Quantum Max Cut on a graph with 7 vertices and 10 edges

On 7 qubits, hᵢⱼ = (1 − SWAPᵢⱼ)/2 projects on a singlet. Bound the top eigenvalue λ of Σ hᵢⱼ over the 10 edges 1–2, 1–4, 2–3, 2–6, 3–4, 3–7, 4–5, 5–6, 5–7, 6–7.

Bounds are rounded outwards (lower ones down, upper ones up). Percentages come from the printed bounds, and the share of λ that the matching achieves is rounded down.

Any state's score bounds λ from below. A maximum cut, {1,3,5,6} | {2,4,7}, misses 5–6, and scores 9/2 as a product state. Singlets on the matching 2–6, 3–7, 4–5 leave 1/4 on the other edges, and score 3 + 7/4 = 4.75.

From above, a star of d edges has Σh ≤ (d+1)/2, so the positive parts of 2⟨h⟩ − 1 form a fractional matching. Its dual, yᵢ + yⱼ ≥ 1 with y = 1/2 on every vertex, gives λ ≤ (10 + 3.5)/2 = 6.75.

Squares of Hermitian operators are nonnegative, and expand by h² = h and {hᵢⱼ, hᵢₖ} = (hᵢⱼ + hᵢₖ − hⱼₖ)/2. Images are under (2 4)(5 6).
  (7 − 4(h₁₂ + h₂₆) − 2h₂₃)² = 49 − 28(h₁₂ + h₂₆) − 16h₂₃ − 4(h₁₃ + h₃₆) − 8h₁₆, weight 9, 2 images
  (7 − 2(h₂₃ + h₃₄) − 6h₃₇)² = 49 − 16(h₂₃ + h₃₄) − 36h₃₇ − 2h₂₄ − 6(h₂₇ + h₄₇), weight 7
  (3 − 2(h₅₆ + h₅₇ + h₆₇))² = 9 − 6(h₅₆ + h₅₇ + h₆₇), weight 42
The weighted sum is ≥ 0, with constant 2×9×49 + 7×49 + 42×9 = 1603. Dropping non-edges, each coefficient of −h should reach 252:
  1–2, 1–4: 9×28 = 252
  2–3, 3–4: 9×16 + 7×16 = 256
  2–6, 4–5: 9×28 = 252
  3–7: 7×36 = 252
  5–6: 42×6 = 252
  5–7, 6–7: 42×6 = 252
So λ ≤ 1603/252 < 6.3612.

Diagonalization certifies 5.94015 ≤ λ ≤ 5.94016. Measured from the lower end, the stars are 14% off and these squares 7.1%. At level k of a hierarchy, a semidefinite program finds the best sum of squares of degree-k polynomials in Paulis or swaps:
  Pauli level 1 (13 moments): λ ≤ 8.5387, 44% off
  swap level 1 (70 moments): λ ≤ 6.0176, 1.3% off
  Pauli level 2 (70 moments): λ ≤ 5.9631, 0.39% off
  swap level 2 (127 moments, 1 s): λ ≤ 5.94016, <0.001% off

Uncertified ⟨h⟩ at swap level 1 (in brackets, the top eigenstate), for one edge of each symmetry class: 0.67 (0.64) on 1–2, 0.60 (0.61) on 2–3, 0.68 (0.71) on 2–6, 0.74 (0.66) on 3–7, 0.26 (0.08) on 5–6, 0.57 (0.64) on 5–7. The relaxation puts 7.608 on the 21 pairs within {1…7}, where a total spin ≥ 1/2 allows (7 − 1)(7 + 3)/8 = 7.5. That constraint alone gives 5.9847, closing 42% of the gap.

Total spin 7/2 scores 0. For each lower total spin S, the top eigenvalue, and its bound from swap level 1 with ⟨hS²⟩ = S(S+1)⟨h⟩ imposed:
  S = 5/2, irrep [6,1], dimension 7 − 1 = 6: x/2 ≈ 2.707, where x² − 8x + 14 = 0; bound 2.708
  S = 3/2, irrep [5,2], dimension 21 − 7 = 14: 4.730; bound 4.773
  S = 1/2, irrep [4,3], dimension 35 − 21 = 14: 5.940; bound 5.984
Only S = 1/2 has a bound reaching λ.

By the printed squares alone, the matching achieves 4.75/6.3612 ≥ 74.6% of λ. With an integral matching the star formula would read (10 + 3)/2 = 6.5, and the squares prove that too.